An electron and a repulsive charge in a hard sphere with a trigonal field

In atomic units and without spin, H = ½p² + 1/r + (x³ − 3xy²) in the continuum ball r < 2, with ψ = 0 at its wall. Enclose E, the lowest level with L_z ≡ 0 mod 3, even parity in y and even parity in z. Levels are counted within that sector.

Bounds are rounded outwards (lower ones and floors down, upper ones up). Gaps come from the printed numbers.

Split off U = (x³ − 3xy²), which is at least −8 in the ball. The rest separates, and local energies bound its first levels:
level | orbital (m) | at least | with U = −8
1 | 1s | 2.363 | −5.637
2 | 3d (0) | 4.961 | −3.039
3 | 2s | 6.433 | −1.567
4 | 4f (3) | 6.858 | −1.142
5 | 5g (0) | 9.087 | 1.087
6 | 4d (0) | 11.351 | 3.351
7 | 6h (3) | 11.634 | 3.634
8 | 3s | 12.822 | 4.822
9 | 7i (0) | 14.488 | 6.488

Try f = (2 − r)Y(0, 0), where Y(ℓ, m) are normalized spherical harmonics with Condon–Shortley signs, taken real and going as cos mφ.
  (x³ − 3xy²)Y(0, 0) = r³[−(2√70/35)Y(3, 3)], and ⟨r³⟩ = 10/7.
With ⟨½p²⟩ = 5/4 and ⟨1/r⟩ = 5/4, E ≤ 1.25 + 1.25 ≤ 2.500, and the variance is 2.762. Temple's bound E ≥ ⟨H⟩ − variance/(ρ − ⟨H⟩) needs a floor ρ under level 2 but above ⟨H⟩, and −3.039 is too low.

To raise it, replace U by sU − 8(1 − s), so that every level rises with s. A floor ρ for one level then stays valid at larger s. There, each negative root of (H − ρ)v = μ(H − ρ)²v in a basis gives a floor ρ + 1/μ for one of the levels below (Lehmann). With 123 polynomials, and each s chosen beforehand from their Ritz values:
s | floor used | new floors, from level 1 | seconds, given the matrices
0.2 | 6.488 for level 9 | −4.046, −1.461, −0.044, 0.542, 2.669, 4.920, 5.263, 6.400 | 0.007
0.3 | 6.400 for level 8 | −3.258, −0.690, 0.687, 1.421, 3.446, 5.689, 6.093 | 0.008
0.55 | 5.689 for level 6 | −1.310, 1.187, 2.506, 3.645, 5.352 | 0.008
0.7 | 5.352 for level 5 | −0.159, 2.279, 3.611, 4.978 | 0.006
0.85 | 4.978 for level 4 | 0.976, 3.349, 4.729 | 0.005
1 | 4.729 for level 3 | 2.092, 4.402 | 0.006
With ρ = 4.402 as the floor for level 2, the single function f gives E ≥ 2.5000 − 2.762/1.902 ≥ 1.0. Three orthogonal functions, each normalized, do better:
function | row of H | row of H² | coefficient
(2 − r)Y(0, 0) | 2.5000, −0.6614, −0.9416 | 9.012, −8.749, −9.386 | 10
(2 − r)(r − 1)Y(0, 0) | −0.6614, 7.0000, −1.2456 | −8.749, 74.535, −19.540 | 2
r³(2 − r)Y(3, 3) | −0.9416, −1.2456, 7.5625 | −9.386, −19.540, 88.732 | 1
That mixture has ⟨H⟩ ≈ 235.2921/105 ≈ 2.2409, ⟨H²⟩ ≈ 672.232/105 ≈ 6.402 and variance 1.38, so 1.60 ≤ E ≤ 2.25.

Lehmann's lower bound is Temple's for the best mixture. Here it and Ritz's upper bound use polynomials in r, x, y and z that vanish at the wall, and Δ ≈ 2.31 is the distance to level 2.
degree | functions | Lehmann from 4.402 | Ritz | gap/Δ | seconds, given the matrices
1 | 1 | 1.0 | 2.6 | 0.69 | 0.003
2 | 2 | 1.3 | 2.5 | 0.52 | 0.003
3 | 4 | 1.92 | 2.37 | 0.19 | 0.003
4 | 7 | 2.030 | 2.130 | 0.043 | 0.004
5 | 11 | 2.072 | 2.109 | 0.016 | 0.003
7 | 23 | 2.0918 | 2.0954 | 0.0016 | 0.003
9 | 41 | 2.09262 | 2.09308 | 2.0e-4 | 0.004
11 | 67 | 2.092884 | 2.092913 | 1.3e-5 | 0.006
14 | 123 | 2.09291072 | 2.09291150 | 3.4e-7 | 0.01
The first floor, −3.039, is below E itself.

The best function has ⟨x³ − 3xy²⟩ ≈ −0.625 (f has 0), and its largest weights are 0.9264 on Y(0, 0), 0.0635 on Y(3, 3), 0.0086 on Y(2, 0), 9.8e-4 on Y(6, 6) and 3.0e-4 on Y(4, 0) (uncertified).

Scaling the applied field:
factor | steps in s | level 2's floor before | after | lower | upper
0.1 | 1 | 4.161 | 4.956 | 2.36138 | 2.36139
0.3 | 2 | 2.561 | 4.910 | 2.34258 | 2.34259
0.7 | 4 | −0.639 | 4.679 | 2.24117 | 2.24118
1 | 6 | −3.039 | 4.402 | 2.09291 | 2.09292
1.3 | 8 | −5.439 | 4.085 | 1.85747 | 1.85749